Glauber dynamics of a soft Widom–Rowlinson mixture on the anisotropic honeycomb lattice

Every site of the anisotropic honeycomb lattice (each site has 2 zigzag bonds and 1 vertical bond) has a particle A or B, or none (0). A configuration's weight has a factor 0 per zigzag bond that joins A to B, 1/4 per vertical bond that joins A to B and 2/3 per particle. At rate 1 each site is redrawn given the rest. Bound the generator's least nonzero decay rate Δ, for all large periodic systems whose sides are multiples of 6 cells.

All bounds and ranges are rounded outwards (lower limits down, upper ones up). The percentage width comes from the printed bounds.

Dobrushin's bound. A one-site difference between two coupled copies heals at rate 1. It spreads to a neighbour no faster than its influence, the total variation by which it changes that neighbour's law. So Δ ≥ 1 − Σ influence. Throughout, outside neighbours are treated as independent, even if shared or adjacent, which only adds cases. A site's law, as one neighbour (the partner) changes, with one row for each value of its odds, up to symmetry:
other neighbours | odds A:0:B without the partner | odds if the partner is A, 0, B | influence
zigzag bond:
zigzag 0, vertical 0 | 2:3:2 | 2:3:0, 2:3:2, 0:3:2 | 2/5
zigzag 0, vertical A | 4:6:1 | 2:3:0, 4:6:1, 0:6:1 | 2/5
zigzag A, vertical B | 1:6:0 | 1:6:0, 1:6:0, 0:1:0 | 1/7
zigzag A, vertical A | 2:3:0 | 2:3:0, 2:3:0, 0:1:0 | 2/5
vertical bond:
zigzag AB | 0:1:0 | 0:1:0, 0:1:0, 0:1:0 | 0
zigzag 00 | 2:3:2 | 4:6:1, 2:3:2, 1:6:4 | 3/11
zigzag AA | 2:3:0 | 2:3:0, 2:3:0, 1:6:0 | 9/35
Here 1 − (2·2/5 + 1·3/11) is −4/55, so it fails.

Pairs. Minus the generator is a sum H of projectors hₓ = 1 − (conditional average over site x), which commute unless adjacent, so H² ≥ H + Σ{h,h′} over bonds. Also {h,h′} ≥ −c(h + h′), with c the two sites' maximal correlation given the rest. The largest distinct values:
bond | their odds without each other | joint weights | c²
zigzag | 2:3:0, 0:3:2 | [[0,2,0], [0,3,2], [0,0,0]] | 4²/(2·5·5·2) = 4/25
vertical | 2:3:2, 2:3:2 | [[4,6,1], [6,9,6], [1,6,4]] | 9/121
So the largest c on each bond equals the largest influence, and this gains nothing on Dobrushin.

The coefficient of h may depend on the other sites, which h leaves alone. An exact check shows {h,h′} + ah + a′h′ ≥ 0 with these a, listed by the site's odds without its partner, for partner A, 0, B (a dash where h vanishes):
zigzag bond: 2:3:0 → 0.4278, 0.4001, –; 4:6:1 → 0.4797, 0.3623, −0.1154; 2:3:2 → 0.5034, 0.3626, 0.5034; 1:6:0 → 0.0283, 0.1721, –; 1:6:4 → −0.1154, 0.3623, 0.4797; 0:6:1 → –, 0.1721, 0.0283; 0:3:2 → –, 0.4001, 0.4278
vertical bond: 2:3:0 → 0.118, 0.0944, 0.9411; 2:3:2 → 0.2731, 0.2726, 0.2731; 0:3:2 → 0.9411, 0.0944, 0.118
Over its bonds, a site's a add up, in some of the tightest cases, to 0.4001 + 0.4797 + 0.118 = 0.9978 amid zigzag A0, vertical A; 0.4001 + 0.5034 + 0.0944 = 0.9979 amid zigzag A0, vertical 0; 2·0.3623 + 0.2731 = 0.9977 amid zigzag 00, vertical A; 2·0.3626 + 0.2726 = 0.9978 amid zigzag 00, vertical 0; 2·0.3623 + 0.2731 = 0.9977 amid zigzag 00, vertical B; 0.5034 + 0.4001 + 0.0944 = 0.9979 amid zigzag 0B, vertical 0; 0.4797 + 0.4001 + 0.118 = 0.9978 amid zigzag 0B, vertical B. The largest possible sum is 0.9979, so Δ ≥ 0.0021.

Clusters. A semidefinite program shares the products in H² among the bonds and the connected sets of k sites, so that each set's Σb{h,h′} + Σah is ≥ 0 for every boundary. Then Δ ≥ 1 − Σa, summed over the sets that contain a site.
k | shapes | boundary cases | Δ ≥ (each a constant) | Δ ≥ (each a depends on the neighbours) | unknowns in the latter | seconds
2 | 2 | 37 | fails (≈ −0.073) | 0.00238 | 26 | 0.07
3 | 2 | 205 | 0.0872 | 0.164 | 110 | 0.7
Without the positive products of non-neighbours, k = 3 gives 0.0519.

Upper bound. Δ ≤ ⟨H²⟩/⟨H⟩ for any test function. Take Σεₓuₓ, with u = 1, 0, −1 on A, 0, B and ε of one sign. With dₓ = hₓuₓ, the ratio is 1 + 2Σ_bonds Re(ε*ε′)⟨dd′⟩/Σ_sites |ε|²⟨d²⟩. Each average lies between its extremes over all boundary conditions of a surrounding patch:
patch | ⟨d²⟩ | ⟨dd′⟩ zigzag | ⟨dd′⟩ vertical | Δ ≤
6 sites (0.02 s) | 0.258 to 0.429 | −0.146 to −0.061 | −0.103 to −0.036 | 0.632
10 sites (0.06 s) | 0.264 to 0.327 | −0.108 to −0.065 | −0.0689 to −0.0397 | 0.482
12 sites (0.4 s) | 0.281 to 0.323 | −0.0933 to −0.0681 | −0.0581 to −0.0415 | 0.450
Per cell, the last is 1 + (−4·0.0681 − 2·0.0415)/(2·0.323). So 0.164 ≤ Δ ≤ 0.450, a width of 64% of the upper bound.